Temple's bound for an excited level of H₁₀⁹⁺ as an eclipsed square dumbbell

Nucleus 1 (charge 1) is at (0,0,1.2); nucleus 2 (charge 1) is at (0,0,−1.2); nuclei 3–6 (charge 1) are at height z = 2.4, 1.4 from the z axis, at azimuths 0°, 90°, 180° and 270°; nuclei 7–10 (charge 1) are at height z = −2.4, 1.4 from the z axis, at azimuths 0°, 90°, 180° and 270°. They are held fixed. An electron in ℝ³, at distances r₁, …, r₁₀ from them, has H = −½Δ − 1/r₁ − … − 1/r₁₀ in atomic units. We enclose the lowest level E that transforms like z under D₄h, about the centroid, from a trial function's mean ⟨H⟩ and variance σ².

Bounds are rounded outwards (lower ones down, upper ones up), and gaps come from the printed numbers. Each basis's ⟨H⟩ and Eckart's numerator are rounded up, and ρ and Eckart's denominator down.

The point group D₄h makes the sites within {1,2} and {3–10} equivalent. The distances, which the sums use unrounded, are
site | to 1,2 | to 3–10 | others' charge/distance, summed
1 | 2.4 | 1.84 (×4), 3.86 (×4) | 3.62
3 | 1.84, 3.86 | 1.98 (×2), 2.8, 4.8, 5.19 (×2), 5.56 | 2.94

All trial functions below have E's symmetry. If ρ is at most the next level of that symmetry, then ⟨(H−E)(H−ρ)⟩ ≥ 0, so E ≥ ⟨H⟩ − σ²/(ρ − ⟨H⟩) once ⟨H⟩ < ρ. Birman–Schwinger with N Sturmian shells on each of the 10 sites and a bounded tail certifies these floors under the first three such levels:
N | lowest | second | third | time
2 | −8.05 | −7.99 | −6.41 | 10 ms
4 | −4.80 | −4.12 | −3.33 | 10 ms
6 | −4.23 | −3.34 | −2.64 | 20 ms
8 | −4.10 | −3.11 | −2.45 | 50 ms
12 | −4.08 | −3.04 | −2.40 | 0.3 s
18 | −4.069 | −3.031 | −2.395 | 3.8 s
So take ρ = −3.04.

As a first trial function u, add up
3e^(−0.15rᵢ²) + 10e^(−0.8rᵢ²) + 4e^(−5rᵢ²) for i = 1, and its negative for i = 2;
3e^(−0.8rᵢ²) + 2e^(−5rᵢ²) for i = 3–6, and its negative for i = 7–10.
With T = −½Δ and V = T − H, normalized u has ⟨T⟩ = 0.734, ⟨V⟩ = 4.724, ‖Tu‖² = 1.499, 2⟨Tu,Vu⟩ = 9.012 and ⟨V²⟩ = 23.936. So ⟨H⟩ is in [−3.990, −3.989] and σ² = ‖Hu‖² − ⟨H⟩² ≈ 1.499 − 9.012 + 23.936 − 15.919, from unrounded integrals, is at most 0.504, which gives E ≥ −3.990 − 0.504/0.949 ≥ −4.53.

Now give each site Gaussians with exponents 0.015×2.5ʲ, j = 0–32 for s, 0–16 for p, 0–7 for d and 2–5 for f, and keep their combinations of that symmetry; the interval integrals take 29 s. Temple uses the Ritz vector, and Lehmann's bound is Temple's maximized over the basis, which grows in j or in angular momentum, whichever gives the smaller σ². The split is the percentage of σ² within 0.1 of a site, from 0.1 to 1, and beyond 1 (uncertified).
basis | size | ⟨H⟩ | σ² ≤ | split | Temple | Lehmann | its gap/(−E)
s, j≤4 | 10 | −3.983 | 0.693 | 36/52/12 | −4.72 | −4.66 | 17%
s, j≤7 | 16 | −4.026 | 0.414 | 65/23/12 | −4.45 | −4.40 | 9.2%
s, j≤11 | 24 | −4.027 | 0.174 | 35/35/30 | −4.21 | −4.18 | 3.8%
sp, j≤11 | 60 | −4.0657 | 0.0572 | 93/4/3 | −4.122 | −4.119 | 1.3%
sp, j≤16 | 85 | −4.06572 | 0.00931 | 62/19/19 | −4.0748 | −4.0740 | 0.20%
sp, j≤21 | 95 | −4.06572 | 0.00425 | 16/41/43 | −4.0699 | −4.0690 | 0.081%
spd, j≤21 | 127 | −4.066237 | 0.000686 | 84/12/4 | −4.06691 | −4.06686 | 0.015%
spd, j≤26 | 137 | −4.066237 | 0.000183 | 41/43/16 | −4.06642 | −4.06637 | 0.0033%
spdf, j≤26 | 157 | −4.0662418 | 8.51×10⁻⁵ | 74/18/8 | −4.066325 | −4.066314 | 0.0018%
spdf, j≤32 | 169 | −4.0662418 | 3.12×10⁻⁵ | 28/51/21 | −4.066273 | −4.066263 | 0.00052%
In the last row Temple's bound is 3.12×10⁻⁵/1.03 ≈ 3.0×10⁻⁵ under ⟨H⟩, and beats the Sturmian floor −4.069.

Raising the top exponent from 358 to 34925 divides σ² by 6.1 and lifts Temple's bound by 0.047, while the unrounded ⟨H⟩ moves by 6×10⁻⁶. A missing cusp costs variance in proportion to (charge × ψ)² at the site. The best ψ has |ψ| = 0.41 at {1,2} and |ψ| = 0.18 at {3–10}, which, counting every site, predicts shares of 56% and 44%; within 0.1 of the sites, the row sp, j≤11 has 58% and 42%.

Leaving out some of the 169 functions moves the two unrounded bounds as follows:
left out | ⟨H⟩ rises by | Lehmann falls by
j>11 | 5.6×10⁻⁶ | 0.048
exponents up to 0.0375 | <10⁻⁸ | 7.5×10⁻⁸
p | 0.00089 | 0.0097
d | 0.00013 | 0.0010
f | 4.8×10⁻⁶ | 5.5×10⁻⁵
those on {1,2} | 0.023 | 0.019
those on {3–10} | 0.026 | 0.033

The second level's floor from N = 4, −4.12, is under E itself and can't serve as ρ. With ρ = −3.34 from N = 6, Temple's last gap would be 4.3×10⁻⁵ in place of 3.0×10⁻⁵. Lehmann's method with two levels under ρ = −2.4 gives E ≥ −4.066255. Its floor for the second level of this symmetry, with the second Ritz value, puts that level in [−3.027022, −3.026931], which is [1.03921, 1.03933] above E. By Eckart's inequality, at most (⟨H⟩ − E)/(ρ − E) ≤ 1.4×10⁻⁵/1.02 ≤ 1.4×10⁻⁵ of the last Ritz vector's squared norm lies outside the true state. Altogether −4.066255 ≤ E ≤ −4.0662418.